Two bosons in a one-dimensional trap with a point barrier

Two identical bosons A of mass 1 move on a continuous line, each in a harmonic trap with ħ = ω = 1, at whose centre sits a fixed point barrier B. Pairs repel by gδ(x − x′), with g(AA) = 10 and g(AB) = 2. E is the third level of odd parity.

Bounds are rounded outwards (lower ones down, upper ones up). Gaps come from the printed numbers.

In mass-scaled coordinates this is a plane oscillator, where a pair of reduced mass μ makes a δ line of strength γ = g√μ: 10√(1/2) = 7.0711 for AA and 2√1 = 2.0000 for AB. Each ordering fills a wedge of angle φ, with cos²φ = (1/2) × 1/1² = 1/2 (45.00°) for AAB and φ = 90° for ABA. Free levels are 2, 4, 4, 6, 6, 6, 8, 8, …, and hard cores on all three pairs give 3 + 180°/45.00° in AAB, so 4 ≤ E ≤ 7.

In the free states with (3, 0) and (1, 2) quanta along and across AA, √π V = 7.0711 × [[1, 0], [0, 1/2]] + 2 × 2.0000 × [[5/16, 0.1083], [0.1083, 7/16]] ≈ [[8.321, 0.433], [0.433, 5.286]], with eigenvalues 5.225 and 8.382, so first order estimates 4 + 8.382/√π = 8.729, beyond even the hard-core value.

Weinstein weakens each line by letting it act on only n Hermite modes. With G their free resolvent, each negative eigenvalue of 1/γ + G(ε) is a level lifted above ε. Take ε = 4.99 and the mode x exp(−x²/2), which leaves 3.49 for the motion across. On one line G = Γ(−1.495)/2Γ(−0.995) = −0.00592. Between lines whose directions differ by θ, √π G = Σⱼ C(2j, j) 4⁻ʲ cos²ʲ⁻¹θ (cos²θ − 2j sin²θ)/(2j + 2 − ε):
AA and AB, θ = 45.00°: √(1/2) × [−1/2.99 + (1/4)/0.99 − (9/32)/1.01 − (25/128)/3.01 − (245/2048)/5.01 + …], so the whole series gives G = −0.18628
AB and the other AB, θ = 180° − 90.00°: G = 0 at a right angle.
On AA and the normalized sum of the AB modes (whose coupling to AA gains √2), 1/γ + G = [[0.14142 − 0.00592, −0.26344], [−0.26344, 0.50000 − 0.00592 + 0]], with eigenvalues −0.0039 and 0.633. Of three free levels under 4.99, two can stay, so E ≥ 4.99. At 5.04, [[0.165, −0.276], [−0.276, 0.524]] lifts zero of three, too few.

Rayleigh–Ritz with polynomials in each wedge's polar coordinates gives upper bounds. Gaps are relative to the shift from 4, about 1.73.
n | trial functions | lower | upper | gap | time
1 | hard cores | 5.00 | 7.00 | 116% | 80 ms
2 | hard cores | 5.37 | 7.00 | 94% | 90 ms
4 | 40 | 5.7227 | 5.7327 | 0.58% | 0.11 s
8 | 84 | 5.72756 | 5.72795 | 0.023% | 0.15 s
16 | 180 | 5.727900 | 5.727946 | 0.0027% | 0.37 s
32 | 288 | 5.7279390 | 5.7279456 | 0.00038% | 0.89 s
So 5.7279390 ≤ E ≤ 5.7279456. Eight modes give 4.583 without AA (whose trial ⟨V⟩ is 0.216) and 4.850 without AB (whose trial ⟨V⟩ is 0.521).

The same methods enclose the other low levels of this symmetry.
level | free | bounds (lower at n = 8) | all cores hard
lowest | 2 | [3.833601, 3.833681] | 1 + 180°/45.00° ≈ 5.000 in AAB
second | 4 | [4.836798, 4.836800] | 1 + 360°/90.00° ≈ 5.000 in ABA
fourth | 6 | [6.811368, 6.811371] | 3 + 360°/90.00° ≈ 7.000 in ABA
fifth | 6 | [7.548671, 7.548732] | 5 + 180°/45.00° ≈ 9.000 in AAB
sixth | 6 | [7.6476, 7.6489] | 1 + 360°/45.00° ≈ 9.000 in AAB

Scaling all couplings:
g(AA), g(AB) | lower at n = 16 | upper
1, 0.2 | 4.3896177 | 4.3896194
5, 1 | 5.221808 | 5.221843
20, 4 | 6.205652 | 6.205682
100, 20 | 6.8152017 | 6.8152037